Moment hierarchy for the spin-1/2 Heisenberg model on a bond-depleted triangular lattice, J = (1, 1, 1)

Spins 1/2 sit on an infinite triangular lattice with 1/3 of its bonds removed. Its 2D cell has four sites (A, B1, B2, C), and B2(1,0) is B2 shifted by (1,0) cells. Each cell's eight bonds form three symmetry classes:
class 1, J₁ = 1: B1–B2, B1–B2(1,0) (making chains)
class 2, J₂ = 1: A–C, A–C(−1,0) (making chains)
class 3, J₃ = 1: A–B1, A–B1(−1,1), A–B2, A–B2(0,1) (making a connected net)
H = Σ J Sᵢ·Sⱼ counts each bond once, with ħ = 1. Bound the ground-state energy per site, e.

Bounds and proved ranges are rounded outwards (lower ends down, upper ends up), and a tiny safety margin can shift even round values. Gaps and percentages come from the printed numbers.

Let c₁, c₂, c₃ be the means of ⟨S·S⟩ over each class. Then e = 0.5 c₁ + 0.5 c₂ + c₃. Adding angular momenta shows 2c₂ ≥ −1 on a two-arm star (A, C, C(−1,0)) and c₁ + 2c₃ ≥ −3/4 on a triangle (A, B1, B2). Multiplying by 0.25 and 0.5 and summing gives e ≥ −0.6250.

Any state bounds e from above. These repeat a unit along the given cell vectors, perhaps with commuting or disjoint gates on top, so that interval arithmetic can evaluate them on the infinite lattice.
optimized unit | repeated by | e ≤
four unentangled spins | (1,0) (0,1) | −0.3125 + 10⁻⁶
four spins with 8 commuting gates exp(−iθSᶻSᶻ), one a bond, in local axes | (1,0) (0,1) | −0.4426
one 16-site cluster | (2,0) (1,−2) | −0.4382
one 16-site cluster joined by three 4-site and one 3-site gate | (2,−2) (1,1) | −0.4682

The matrix ⟨P†Q⟩ over any list of operators is positive semidefinite in every state. A ground state averaged over symmetries keeps its energy, so entries can be equated under translations and 4 point operations, and many vanish or coincide by spin symmetries and time reversal. Optimizing over the remaining entries, or moments, is a semidefinite program, whose dual certificate is verified in interval arithmetic. Lists are centred on A, B1 and C, with 1 included, and reach is the sum of an operator's sites' distances from the centre, in bonds. For example, with A, C, B1 as sites 0 to 2, the matrix's real part, summed over components, includes
P \ Q | S₀ | S₁ | S₂ | iS₀×S₁ | iS₀×S₂
S₀ | 3/4 | c₂ | c₃ | −c₂ | −c₃
S₁ | c₂ | 3/4 | ⟨S₁·S₂⟩ | c₂ | 0
S₂ | c₃ | ⟨S₁·S₂⟩ | 3/4 | 0 | c₃
iS₀×S₁ | −c₂ | c₂ | 0 | 3/8 − (1/2)c₂ | (1/2)⟨S₁·S₂⟩
iS₀×S₂ | −c₃ | 0 | c₃ | (1/2)⟨S₁·S₂⟩ | 3/8 − (1/2)c₃

rung | operators added (how many at each centre) | moments | e ≥ | relative gap to −0.4682 | uncertified c₁, c₂, c₃ | seconds
1 | Sᵢ to reach 1 (7+5+3) | 12 | −0.9376 | 100% | −0.38, −0.75, −0.37 | <0.1
2 | Sᵢ to reach 3 (37+33+25) | 85 | −0.9376 | 100% | −0.38, −0.75, −0.38 | <0.1
3 | Sᵢ·Sⱼ on bonds to reach 4 (26+24+18) | 168 | −0.6629 | 42% | −0.53, −0.58, −0.11 | <0.1
4 | Sᵢ×Sⱼ on bonds to reach 4 (26+24+18) | 334 | −0.5546 | 18% | −0.36, −0.40, −0.17 | 0.2
5 | rank-2 SᵢSⱼ on bonds to reach 4 (26+24+18) | 334 | −0.5546 | 18% | −0.36, −0.40, −0.17 | 0.2
6 | products of spins two steps apart to reach 2 (69+48+33) | 829 | −0.5363 | 15% | −0.40, −0.41, −0.13 | 0.6
7 | three-spin products to reach 3 (100+72+44) | 1220 | −0.5197 | 11% | −0.39, −0.41, −0.12 | 2
8 | Sᵢ×Sⱼ on bonds to reach 6 (58+54+40); products of spins two steps apart to reach 4 (219+204+147) | 4263 | −0.5133 | 9.6% | −0.39, −0.41, −0.11 | 31
Rank 2 is the symmetric traceless part of the tensor product, and pairs two steps apart get all three products. Three-spin products live on connected triples, as Sᵢ(Sⱼ·Sₖ) and Sᵢ·(Sⱼ×Sₖ). The levels of a two-arm star require 2c₂ ≥ −1, but rungs 1, 2 and 3 have −1.50, −1.50 and −1.16. Rung 4 has −0.80.

Starting from rung 7's −0.5197, each group of operators is either dropped or extended by one shell, and the extensions' gains were used to choose rung 8:
operators | e ≥ if dropped | next reach (how many) | moments | e ≥ if extended
Sᵢ | −0.5239 | 4 (57+59+51) | 1773 | −0.5191
Sᵢ·Sⱼ on bonds | −0.5199 | 5 (52+44+32) | 1469 | −0.5190
Sᵢ×Sⱼ on bonds | −0.5262 | 5 (52+44+32) | 1716 | −0.5172
rank-2 SᵢSⱼ on bonds | −0.5197 | 5 (52+44+32) | 1965 | −0.5197
products of spins two steps apart | −0.5214 | 3 (117+96+45) | 1728 | −0.5165
three-spin products | −0.5363 | 4 (132+120+44) | 2662 | −0.5184
Dropping three-spin products costs most, 0.0166 or 32% of that rung's gap. Of the extensions that were run, that of products of spins two steps apart gains most, 0.0032 or 6.2% of that rung's gap. Adding Sᵢ·Sⱼ on bonds gained 0.2747 at first, but only 0.0002 of that is lost by dropping them now.

Rung 8 raises the −0.6250 worked out above to −0.5133, with a separate certificate that isn't printed. So −0.5133 ≤ e ≤ −0.4682, which is 0.1557 to 0.2008 below the unentangled state's −0.3125. Diagonalizing 20 sites with periods (2,1) (1,−2) gives an uncertified −0.4910. Minimizing and maximizing a mean under rung 7 and e ≤ −0.4682 bounds it too.
symmetry-averaged mean | rung 8, uncertified | best trial state | proved range
c₁ | −0.392 | −0.340 | −0.468 to −0.129
c₂ | −0.412 | −0.392 | −0.468 to −0.244
c₃ | −0.111 | −0.102 | −0.242 to −0.001
S·S on A–B1(−1,0) (2 steps) | 0.002 | not run | −0.177 to 0.199
S·S on A–A(1,0) (2 steps) | 0.169 | not run | ≥ −0.157
S·S on A–C(0,−1) (3 steps) | −0.106 | not run | ≥ −0.458
S·S on A–B1(1,0) (3 steps) | −0.079 | not run | not run
S·S on A–A(1,1) (4 steps) | 0.090 | not run | not run

At other values of J₃, rung 7 and a state with commuting gates, its repeating unit and angles chosen afresh for each row, give these bounds, beside the rung's uncertified means:
J₃ | e ≥ | e ≤ | relative gap | c₁ | c₂ | c₃ | S·S on A–B1(−1,0)
0.25 | −0.4695 | −0.4061 | 16% | −0.46 | −0.46 | −0.02 | 0.003
0.5 | −0.4780 | −0.4115 | 16% | −0.45 | −0.46 | −0.05 | 0.003
0.75 | −0.4944 | −0.4226 | 17% | −0.43 | −0.44 | −0.08 | −0.001
1.25 | −0.5533 | −0.4773 | 16% | −0.35 | −0.39 | −0.15 | −0.01
1.5 | −0.5948 | −0.5339 | 11% | −0.28 | −0.35 | −0.19 | −0.01
2 | −0.7210 | −0.6987 | 3.2% | 0.12 | −0.26 | −0.33 | −0.13